Effective mass along ∇x from the ground state's density, in a face-centred cubic lattice with space group Fd3̄m

In the infinite continuum, H = −∇² + (∇²√ρ)/√ρ has ground state √ρ, where

ρ = 1 − 0.3 C₁ + 0.06 C₂ − 0.1 C₃
C₁ = sin(x + y) sin z + cos(x − y) cos z
C₂ = cos(2x + 2y) − cos(2x − 2y) + cyclic
C₃ = cos 4x + cos 4y + cos 4z

For small k along ∇x the lowest band is φ|k|². Bound φ = m/m*, which is also a mean-field condensate's superfluid fraction at this density. “+ cyclic” adds the two images, under x → y → z → x, of all the terms before it in its sum.

Bounds are rounded outwards (lower ones down, upper ones up). Percentages come from the printed numbers.

For periodic u, the state √ρ exp(iκ(x + u)) has energy κ²J, where J = ⟨ρ|∇(x + u)|²⟩ is a mean over the cell. The best u is exact to order κ², so φ = min J. Subdividing the cell proves 0.39 ≤ ρ ≤ 1.46, so φ ≥ 0.39. By Cauchy–Schwarz, any conserved current also gives a lower bound. A uniform one gives φ ≥ 1/⟨1/ρ⟩ ≥ 0.90, and straight streamlines (Leggett) the mean of each line's harmonic mean, φ ≥ 0.92. At fixed x, ρ averages to 1 − 0.1 cos 4x, so the best u(x) gives the harmonic mean of that, φ ≤ 0.995.

Any u has a residual r = ∇·ρ∇(x + u), and correcting it would lower J by exactly ⟨r (−∇·ρ∇)⁻¹ r⟩. Replacing ρ there by its extremes puts the minimum between J − R/0.39 and J − R/1.46, where R = ⟨r (−∇²)⁻¹ r⟩. These 16 waves are needed, with −∇²f = tf:

wave | t | mean square
f₁ = cos(x + y) sin z − sin(x − y) cos z | 3 | 1/2
f₂ = cos 2x sin 2y + cos 2x sin 2z | 8 | 1/2
f₃ = sin 4x | 16 | 1/2
f₄ = sin(3x + y) cos z + cos(3x − y) sin z | 11 | 1/2
f₅ = sin(x + 3y) cos z − cos(x − 3y) sin z + cos(x + y) sin 3z + sin(x − y) cos 3z | 11 | 1
f₆ = sin 2x cos 2y cos 2z | 12 | 1/8
f₇ = cos(3x + 3y) sin z + sin(3x − 3y) cos z + sin(3x + y) cos 3z − cos(3x − y) sin 3z | 19 | 1
f₈ = sin(x + 3y) cos 3z + cos(x − 3y) sin 3z | 19 | 1/2
f₉ = sin 4x sin 2y sin 2z | 24 | 1/8
f₁₀ = cos 2x cos 4y sin 2z + cos 2x sin 2y cos 4z | 24 | 1/4
f₁₁ = cos(5x + y) sin z − sin(5x − y) cos z | 27 | 1/2
f₁₂ = cos(x + 5y) sin z − sin(x − 5y) cos z + cos(x + y) sin 5z − sin(x − y) cos 5z | 27 | 1
f₁₃ = sin 4x cos 4y + sin 4x cos 4z | 32 | 1/2
f₁₄ = cos 6x sin 2y + cos 6x sin 2z | 40 | 1/2
f₁₅ = cos 2x sin 6y + cos 2x sin 6z | 40 | 1/2
f₁₆ = sin 8x | 64 | 1/2

∇x·∇C₁ = f₁, ∇x·∇C₂ = −4 f₂ and ∇x·∇C₃ = −4 f₃. So u = 0 has r = −0.3 f₁ − 0.24 f₂ + 0.4 f₃ and R = 0.3²×(1/2)/3 + 0.24²×(1/2)/8 + 0.4²×(1/2)/16 ≈ 0.02360, giving 0.939 ≤ φ ≤ 0.984. Next vary u in f₁, f₂ and f₃.

−∇·(C₁∇f₁) = 2 f₂ − 3 f₆
−∇·(C₂∇f₁) = −(1/2) f₁ − 3 f₄ + (7/2) f₇ + (7/2) f₈
−∇·(C₃∇f₁) = −(1/2) f₄ + (1/2) f₅ + (7/2) f₁₁ + (7/2) f₁₂
−∇·(C₁∇f₂) = 2 f₁ + 4 f₄ + 2 f₅ − 3 f₇
−∇·(C₂∇f₂) = −4 f₂ − 8 f₃ − 24 f₉ + 12 f₁₀ + 8 f₁₃
−∇·(C₃∇f₂) = 8 f₁₀ + 8 f₁₄ + 8 f₁₅
−∇·(C₁∇f₃) = 6 f₄ − 10 f₁₁
−∇·(C₂∇f₃) = −8 f₂ − 32 f₉ + 24 f₁₄
−∇·(C₃∇f₃) = 16 f₁₃ + 16 f₁₆

With coefficients c₁, c₂ and c₃, J = 1 + 0.3 c₁ + 0.24 c₂ − 0.4 c₃ + 1.485 c₁² − 0.6 c₁c₂ + 3.88 c₂² − 0.48 c₂c₃ + 8 c₃². Near its minimum, u = −0.11 f₁ − 0.04 f₂ + 0.02 f₃ has J ≈ 0.97452 and
r = 0.0027 f₁ + 0.014 f₂ + 0.0608 f₃ − 0.0263 f₄ − 0.0295 f₅ + 0.099 f₆ + 0.0591 f₇ + 0.0231 f₈ − 0.0192 f₉ − 0.0032 f₁₀ − 0.0985 f₁₁ − 0.0385 f₁₂ + 0.0512 f₁₃ − 0.0608 f₁₄ − 0.032 f₁₅ + 0.032 f₁₆.
Then R ≈ 0.000884 (its largest parts being 21% from f₇, 20% from f₁₁ and 13% from f₃), so 0.9722 ≤ φ ≤ 0.9740. The best u has the symmetry of ∇x·∇ρ, and all such waves up to a cutoff give:

symmetrized waves in u | J ≤ | φ ≥ | φ ≤ | width/(1 − φ) | time
6 with t ≤ 16 | 0.9743 | 0.9726 | 0.9738 | 4.5% | 5 ms
14 with t ≤ 27 | 0.97371 | 0.97315 | 0.97357 | 1.6% | 1 ms
31 with t ≤ 51 | 0.973495 | 0.973439 | 0.973480 | 0.15% | 1 ms
70 with t ≤ 91 | 0.9734704 | 0.9734664 | 0.9734694 | 0.011% | 6 ms
154 with t ≤ 163 | 0.97346853 | 0.97346842 | 0.97346850 | 0.00030% | 8 ms

So 1.02725460 ≤ m*/m ≤ 1.02725469. Second order in ρ − 1 gives 1 − 0.02360, which is provably too high, by about 11% of 1 − φ.

Changing the modulation gives:

ρ | second order | certified φ
1 − 0.15 C₁ + 0.03 C₂ − 0.05 C₃ | 0.9941 | [0.9938, 0.9939]
1 + 0.15 C₁ − 0.03 C₂ + 0.05 C₃ | 0.9941 | [0.9942, 0.9943]
1 + 0.06 C₂ − 0.1 C₃ | 0.9914 | [0.9915, 0.9916]
1 − 0.3 C₁ − 0.1 C₃ | 0.9800 | [0.9792, 0.9793]
1 − 0.3 C₁ + 0.06 C₂ | 0.9814 | [0.9781, 0.9782]